Testing a trial state with one node for a sextic potential in two dimensions

(a) A particle in two dimensions has H = −∇² + V with V = r⁶/4 (ħ²/2m = 1). E₀ < E₁ < … are its levels among radial states. Here ∇²ψ = ψ″ + ψ′/r, with weight r. The state ψ = (r² − 4/5)φ with φ = e^(−3r²/4) has as many nodes as the eigenfunction of E₁, and mean energy C. Prove or refute the claim E₁ ≤ C.
(b) E₀ < E₁ < … are its levels with angular momentum ℓ = 2. Writing ψ = r²e^(2iθ)f(r) makes f a radial function in 6 dimensions, with ∇²f = f″ + 5f′/r and weight r⁵. The state f = (r² − 5/3)φ with φ = e^(−r²) has as many nodes as the eigenfunction of E₁, and mean energy C. The rest is as in (a).
(c) E₀ < E₁ < … are its levels with angular momentum ℓ = 3. Writing ψ = r³e^(3iθ)f(r) makes f a radial function in 8 dimensions, with ∇²f = f″ + 7f′/r and weight r⁷. The state f = (r² − 2)φ with φ = r² e^(−3r²/2) has as many nodes as the eigenfunction of E₁, and mean energy C. The rest is as in (a).

Bounds are rounded outwards (lower ones down, upper ones up), and C is rounded towards E₁. Gaps and percentages come from the rounded numbers as printed.

(a) The variational principle covers the trial state only if it is orthogonal to the exact lowest state. Here ψ′/φ = 16r/5 − 3r³/2. Averaging over the normalized φ², ⟨rⁿ⁺²⟩/⟨rⁿ⟩ = (n + 2)/3, so ⟨r²⟩ = 2/3, ⟨r⁴⟩ = 8/9, ⟨r⁶⟩ = 16/9, ⟨r⁸⟩ = 128/27 and ⟨r¹⁰⟩ = 1280/81. Then
  norm = ⟨r⁴ − 8r²/5 + 16/25⟩ = 8/9 − 16/15 + 16/25 = 104/225
  kinetic = ⟨9r⁶/4 − 48r⁴/5 + 256r²/25⟩ = 4 − 128/15 + 512/75 = 172/75
  potential = ⟨r¹⁰/4 − 2r⁸/5 + 4r⁶/25⟩ = 320/81 − 256/135 + 64/225 = 4736/2025
so C = (172/75 + 4736/2025)/(104/225) = 2345/234 > 10.02.

The harmonic potential V₀ = 9r²/4 has levels eₙ = (3/2)(4n + 2). Since
  V − V₀ + 8/3 = r⁶/4 − 9r²/4 + 8/3 = (1/4)r²(r² − 2)² + (r² − 13/8)² + 5/192 ≥ 0
min–max gives E₁ ≥ 9 − 8/3 = 19/3.

A second Ritz value is always an upper bound. Take φ = e^(−r²) and the orthogonal χ = (r² − 1/2)φ. Matrix elements are taken as (g, Hh) = ∫(g′h′ + Vgh). Averaging over the normalized φ², ⟨rⁿ⁺²⟩/⟨rⁿ⟩ = (n + 2)/4, so ⟨r²⟩ = 1/2, ⟨r⁴⟩ = 1/2, ⟨r⁶⟩ = 3/4, ⟨r⁸⟩ = 3/2 and ⟨r¹⁰⟩ = 15/4. Then
  (φ, Hφ) = ⟨r⁶/4 + 4r²⟩ = 3/16 + 2 = 35/16
  (φ, Hχ) = ⟨r⁸/4 − r⁶/8 + 4r⁴ − 6r²⟩ = 3/8 − 3/32 + 2 − 3 = −23/32
  (χ, Hχ) = ⟨r¹⁰/4 − r⁸/4 + 65r⁶/16 − 12r⁴ + 9r²⟩ = 15/16 − 3/8 + 195/64 − 6 + 9/2 = 135/64
  ‖χ‖² = ⟨r⁴ − r² + 1/4⟩ = 1/2 − 1/2 + 1/4 = 1/4
The Ritz values solve (E − 35/16)(E − 135/16) = 529/256, so E₀ ≤ 85/16 − √((25/8)² + 529/256) = 85/16 − √3029/16 < 1.88 and E₁ ≤ 85/16 + √((25/8)² + 529/256) = 85/16 + √3029/16 < 8.76. That is less than C, so the claim is true here.

So 6.33 ≤ E₁ ≤ 8.76, a gap of 37% of the spacing E₁ − E₀ (6.60). Numerically (uncertified) E₁ ≈ 8.448. On the same scale the lower bound misses it by 32%, and the upper by 4.7%.

(b) Here f′/φ = 16r/3 − 2r³. Averaging over the normalized φ², ⟨rⁿ⁺²⟩/⟨rⁿ⟩ = (n + 6)/4, so ⟨r²⟩ = 3/2, ⟨r⁴⟩ = 3, ⟨r⁶⟩ = 15/2, ⟨r⁸⟩ = 45/2 and ⟨r¹⁰⟩ = 315/4. Then
  norm = ⟨r⁴ − 10r²/3 + 25/9⟩ = 3 − 5 + 25/9 = 7/9
  kinetic = ⟨4r⁶ − 64r⁴/3 + 256r²/9⟩ = 30 − 64 + 128/3 = 26/3
  potential = ⟨r¹⁰/4 − 5r⁸/6 + 25r⁶/36⟩ = 315/16 − 75/4 + 125/24 = 295/48
so C = (26/3 + 295/48)/(7/9) = 2133/112 > 19.04.

The harmonic potential V₀ = 4r² has levels eₙ = 2(4n + 6). Since
  V − V₀ + 25/4 = r⁶/4 − 4r² + 25/4 = (1/4)r²(r² − 2)² + (r² − 5/2)² ≥ 0
min–max gives E₁ ≥ 20 − 25/4 = 55/4.

Take φ = r e^(−3r²/2) and the orthogonal χ = (r² − 4/3)φ. Averaging over the normalized φ², ⟨rⁿ⁺²⟩/⟨rⁿ⟩ = (n + 8)/6, so ⟨1/r²⟩ = 1, ⟨r²⟩ = 4/3, ⟨r⁴⟩ = 20/9, ⟨r⁶⟩ = 40/9, ⟨r⁸⟩ = 280/27 and ⟨r¹⁰⟩ = 2240/81. Then
  (φ, Hφ) = ⟨r⁶/4 + 9r² − 6 + 1/r²⟩ = 10/9 + 12 − 6 + 1 = 73/9
  (φ, Hχ) = ⟨r⁸/4 − r⁶/3 + 9r⁴ − 24r² + 11 − 4/(3r²)⟩ = 70/27 − 40/27 + 20 − 32 + 11 − 4/3 = −11/9
  (χ, Hχ) = ⟨r¹⁰/4 − 2r⁸/3 + 85r⁶/9 − 42r⁴ + 57r² − 56/3 + 16/(9r²)⟩ = 560/81 − 560/81 + 3400/81 − 280/3 + 76 − 56/3 + 16/9 = 628/81
  ‖χ‖² = ⟨r⁴ − 8r²/3 + 16/9⟩ = 20/9 − 32/9 + 16/9 = 4/9
The Ritz values solve (E − 73/9)(E − 157/9) = 121/36, so E₀ ≤ 115/9 − √((14/3)² + 121/36) = 115/9 − √905/6 < 7.77 and E₁ ≤ 115/9 + √((14/3)² + 121/36) = 115/9 + √905/6 < 17.80. That is less than C, so the claim is true here.

So 13.75 ≤ E₁ ≤ 17.80, a gap of 42% of the spacing E₁ − E₀ (9.75). Numerically (uncertified) E₁ ≈ 17.406. On the same scale the lower bound misses it by 37%, and the upper by 4.0%.

(c) Here f′/φ = −3r³ + 10r − 4/r. Averaging over the normalized φ², ⟨rⁿ⁺²⟩/⟨rⁿ⟩ = (n + 12)/6, so ⟨1/r²⟩ = 3/5, ⟨r²⟩ = 2, ⟨r⁴⟩ = 14/3, ⟨r⁶⟩ = 112/9, ⟨r⁸⟩ = 112/3 and ⟨r¹⁰⟩ = 1120/9. Then
  norm = ⟨r⁴ − 4r² + 4⟩ = 14/3 − 8 + 4 = 2/3
  kinetic = ⟨9r⁶ − 60r⁴ + 124r² − 80 + 16/r²⟩ = 112 − 280 + 248 − 80 + 48/5 = 48/5
  potential = ⟨r¹⁰/4 − r⁸ + r⁶⟩ = 280/9 − 112/3 + 112/9 = 56/9
so C = (48/5 + 56/9)/(2/3) = 356/15 > 23.73.

Let ξ = P exp(−∫W dr) have one node. States that vanish at ξ's node form a subspace of codimension one, on which Barta's argument works on each side, so E₁ ≥ inf U with U = Hξ/ξ = V + div W − W² + (2WP′ − ∇²P)/P and div W = W′ + 7W/r. W is chosen to cancel the pole, and primes mean d/dr. Take P = r² − 11/6 and W = 3r³/10 + 359r/220. Then
  2WP′ − ∇²P = 6r⁴/5 + 359r²/55 − 16 = (6r²/5 + 96/11)(r² − 11/6)
  V + div W − W² = 4r⁶/25 − 1077r⁴/1100 + 16319r²/48400 + 718/55
  U = 4r⁶/25 − 1077r⁴/1100 + 74399r²/48400 + 1198/55
  U − 1198/55 = 4r⁶/25 − 1077r⁴/1100 + 74399r²/48400 = (4/25)r²(r² − 1077/352)² + 6091r²/154880 ≥ 0
so E₁ ≥ 1198/55 > 21.78.

Take φ = r e^(−3r²/2) and the orthogonal χ = (r² − 5/3)φ. Averaging over the normalized φ², ⟨rⁿ⁺²⟩/⟨rⁿ⟩ = (n + 10)/6, so ⟨1/r²⟩ = 3/4, ⟨r²⟩ = 5/3, ⟨r⁴⟩ = 10/3, ⟨r⁶⟩ = 70/9, ⟨r⁸⟩ = 560/27 and ⟨r¹⁰⟩ = 560/9. Then
  (φ, Hφ) = ⟨r⁶/4 + 9r² − 6 + 1/r²⟩ = 35/18 + 15 − 6 + 3/4 = 421/36
  (φ, Hχ) = ⟨r⁸/4 − 5r⁶/12 + 9r⁴ − 27r² + 13 − 5/(3r²)⟩ = 140/27 − 175/54 + 30 − 45 + 13 − 5/4 = −47/36
  (χ, Hχ) = ⟨r¹⁰/4 − 5r⁸/6 + 349r⁶/36 − 48r⁴ + 74r² − 80/3 + 25/(9r²)⟩ = 140/9 − 1400/81 + 12215/162 − 160 + 370/3 − 80/3 + 25/12 = 4025/324
  ‖χ‖² = ⟨r⁴ − 10r²/3 + 25/9⟩ = 10/3 − 50/9 + 25/9 = 5/9
The Ritz values solve (E − 421/36)(E − 805/36) = 2209/720, so E₀ ≤ 613/36 − √((16/3)² + 2209/720) < 11.42 and E₁ ≤ 613/36 + √((16/3)² + 2209/720) < 22.65. That is less than C, so the claim is true here.

So 21.78 ≤ E₁ ≤ 22.65, a gap of 7.9% of the spacing E₁ − E₀ (11.0). Numerically (uncertified) E₁ ≈ 22.385. On the same scale the lower bound misses it by 5.5%, and the upper by 2.4%.